Closed-form bounds for a C₂₀H₁₄ non-Kekulé diradical with four hexagons in the Hubbard model

The molecule is C₂₀H₁₄, with the SMILES [CH2]c1ccc2c(ccc3c4cc([CH2])ccc4ccc23)c1. Its 20 carbons, numbered in that order, have one π orbital each, and the 23 bonds are 1–2–…–13, 14–15–16–17–18–19, 2–20, 5–19, 6–20, 9–19, 10–16 and 12–14. The Hamiltonian is H = −t Σ hᵢⱼ + U Σ nᵢ↑nᵢ↓, where hᵢⱼ = Σσ (c†ᵢσ cⱼσ + h.c.) hops along a bond. Here t = 1 and U = 12, so energies are in units of t.

We bracket E₀, the lowest energy of this finite lattice model with 20 π electrons, from the bond graph and its spectrum. Working figures are rounded, while bounds come from interval arithmetic.

Bounds are rounded outwards (lower ones down, upper ones up), and working figures to the nearest. Gaps and percentages come from the printed bounds, and a percentage after “at least” is rounded down.

The graph is bipartite, with the 11 atoms 1, 3, 5, 7, 9, 11, 13, 14, 16, 18 and 20 on one sublattice and nine on the other, so by Lieb's theorem the ground state has spin 1. Its adjacency matrix A has two zero eigenvalues, and the others are ±x, where y = x² solves y⁹ − 23y⁸ + 219y⁷ − 1129y⁶ + 3460y⁵ − 6506y⁴ + 7456y³ − 4976y² + 1734y − 236 = 0. So x = 2.51156, 2.22389, 1.85185, 1.59250, 1.41421, 1.30658, 1, 0.84851 and 0.59485. Dropping the repulsion gives E₀ ≥ −2Σx ≥ −26.688.

At half filling the repulsion equals 6Σ(nᵢ − 1)². Give each atom all of its repulsion and half of each hop. Its d neighbours act as one orbital with hopping √d/2, so that star's lowest energy is 3 − √(9 + d). With two of degree 1, 10 of degree 2 and eight of degree 3, E₀ ≥ −2×0.1623 − 10×0.3167 − 8×0.4642 = −7.2052.

Langer and Mattis's bound splits H − 60 by spin, into two copies of Tσ + 3Σsᵢ(nᵢσ − ½), where Tσ is one spin's hopping and sᵢ = 2nᵢ,−σ − 1 = ±1 is conserved. With s the diagonal matrix of those signs, each is at least −½tr√(A² + 9 − 3(As + sA)). Changing sign on one sublattice reverses only the last term, so by concavity it can be dropped:
E₀ ≥ 60 − tr√(A² + 9) ≈ 60 − 2(3.9125 + 3.7344 + 3.5255 + 3.3965 + 3.3166 + 3.2722 + 3.1623 + 3.1177 + 3.0584) − 2×3 = −6.9922, and the certified bound is E₀ ≥ −6.993.

For upper bounds, let the two spins fill the negative levels of −A with opposite staggered potentials ±Δ. At Δ = 5.8, with ω = √(x² + Δ²), each eigenvalue ±x contributes −x²/ω to the hopping energy and Δ/ω to the total staggered moment.

x | eigenvalues | ω | x²/ω | Δ/ω
2.51156 | 2 | 6.32044 | 0.99802 | 0.91766
2.22389 | 2 | 6.21174 | 0.79618 | 0.93372
1.85185 | 2 | 6.08846 | 0.56325 | 0.95262
1.59250 | 2 | 6.01465 | 0.42165 | 0.96431
1.41421 | 2 | 5.96992 | 0.33501 | 0.97154
1.30658 | 2 | 5.94535 | 0.28714 | 0.97555
1.00000 | 2 | 5.88558 | 0.16991 | 0.98546
0.84851 | 2 | 5.86174 | 0.12283 | 0.98947
0.59485 | 2 | 5.83042 | 0.06069 | 0.99478
0.00000 | 2 | 5.80000 | 0.00000 | 1.00000

The hopping energy is −7.50936, and the moment per atom is m = 0.968511. Each atom's double occupancy is (1 − mᵢ²)/4, and uneven moments only lower the total, so this spin-density wave's repulsion is at most 60(1 − m²) ≈ 3.71919, and E₀ ≤ −3.790. A self-consistent unrestricted determinant reaches −3.794, with |n↑ − n↓| = 0.99 (1, 13), 0.97 (3, 4, 7, 8, 11, 14, 15, 17, 18, 20) and 0.96 (2, 5, 6, 9, 10, 12, 16, 19) on the atoms in brackets.

A product of singlets puts the six-electron ground state on the hexagons {2, 3, 4, 5, 6, 20} and {9, 10, 16, 17, 18, 19} (at most −1.3998 each) and the two-electron one on 7–8, 12–13 and 14–15 (6 − √40 = −0.3246 each), and leaves one electron on each of atoms 1 and 11. The other eight bonds average to zero, so E₀ ≤ −3.773.

With the unrestricted determinant, −6.993 ≤ E₀ ≤ −3.794, a gap of 84% of that state's binding energy from separate atoms. A matrix-product state of bond dimension 200 reaches −4.889, so at least 34% of that gap is on the upper side. Redoing the closed-form constructions at other U gives:

U | E₀ ≥ | ≤ spin-density wave | ≤ product of singlets | gap to the best of these
0.5 | −24.553 | −24.216 | −19.847 | 1.4%
1 | −22.640 | −21.764 | −17.886 | 4.0%
2 | −19.414 | −17.033 | −14.527 | 14%
4 | −14.787 | −10.488 | −9.822 | 41%
8 | −9.635 | −5.607 | −5.512 | 72%
16 | −5.440 | −2.856 | −2.859 | 90%